Temple and Schur bounds for Ni₃Cu as a triangle with a dangling site

Sites 1, 2, 4 are Ni²⁺ (s = 1); site 3 is Cu²⁺ (s = 1/2). H = Σ J Sᵢ·Sⱼ over 4 bonds (model values, cm⁻¹):
J = 40 on 3–4
J = 20 on 1–3, 2–3
J = 3 on 1–2
Bound E(S), the lowest energy of total spin S, and find the ground state's spin.

Bounds are rounded outwards (lower ones down, upper ones up), and the squared elements w and the terms of Schur's sum are rounded up. Errors and differences come from the printed numbers.

With S(…) summing spins, H is H₀ = 3 S₁·S₂ + 20 S(1,2,4)·S₃ plus V = 20 S₃·S₄. If S(1,2) and S(1,2,4) have spins a and b, H₀ has Kambe's levels ε = 1.5 a(a+1) − 10 b(b+1) + 10 S(S+1) − 13.5. Also 20 S₃·S₄ ≥ −20×(1/2)×(1 + 1) = −20.

By Weyl, a sector's nth level is at least its nth ε − 20; ρ is this bound for n = 2. Its first Kambe state has ⟨H⟩ = η ≥ E, where each bond of V adds J × projection factors × the dot product of the groups it joins. V's squared elements w to other states follow from 6j symbols, and only nonzero ones are listed. Temple gives E ≥ η − Σw/(ρ − η) if η < ρ. The Schur complement gives E ≥ L if L < ρ and Σ w/(ε − 20 − L) ≤ η − L.

S = 5/2, 3 multiplets: (a, b) = (2, 3) at ε = −37, (1, 2) at 17, (2, 2) at 23.
  η = −37 + 20×(1/3)×(−2) = −151/3, between −50.334 and −50.333, and ρ = −3.
  To (2, 2) at 23: w = 20²×7/18 < 155.6
  Temple: E ≥ −50.334 − 155.6/47.333 ≥ −53.63.
  Schur: L = −53.11 works, as 155.6/56.11 ≤ 2.774 ≤ 2.776.

S = 3/2, 5 multiplets: (a, b) = (1, 2) at ε = −33, (2, 2) at −27, (0, 1) at 4, (1, 1) at 7, …
  η = −33 + 20×(1/2)×(−3/2) = −48, and ρ = −47.
  To (1, 1) at 7: w = 20²×5/16 = 125
  Temple: E ≥ −48 − 125/1 ≥ −173.00, worse than Weyl's −53.
  Schur: L = −51.27 works, as 125/38.27 ≤ 3.267 ≤ 3.27.

Diagonalization certifies −52.312 ≤ E(5/2) ≤ −52.311. Errors from that upper end, relative to η − E ≈ −50.333 + 52.311 = 1.978, with Schur and Ritz keeping the lowest Kambe states exactly:
  Weyl: ≥ −57 (237%)
  Temple: ≥ −53.63 (67%)
  1 to 2 states: ≥ −53.11 (40%), ≤ −50.333 (100%)
Second-order perturbation theory, −50.333 − 155.6/60 ≈ −52.93, is too low by 31% of η − E.

For other spins Weyl gives E(1/2) ≥ −46 from (0, 1), E(7/2) ≥ 13 from (2, 3). So S = 5/2 is lowest, by between −51.27 + 52.311 = 1.041 and −48 + 52.312 = 4.312 cm⁻¹.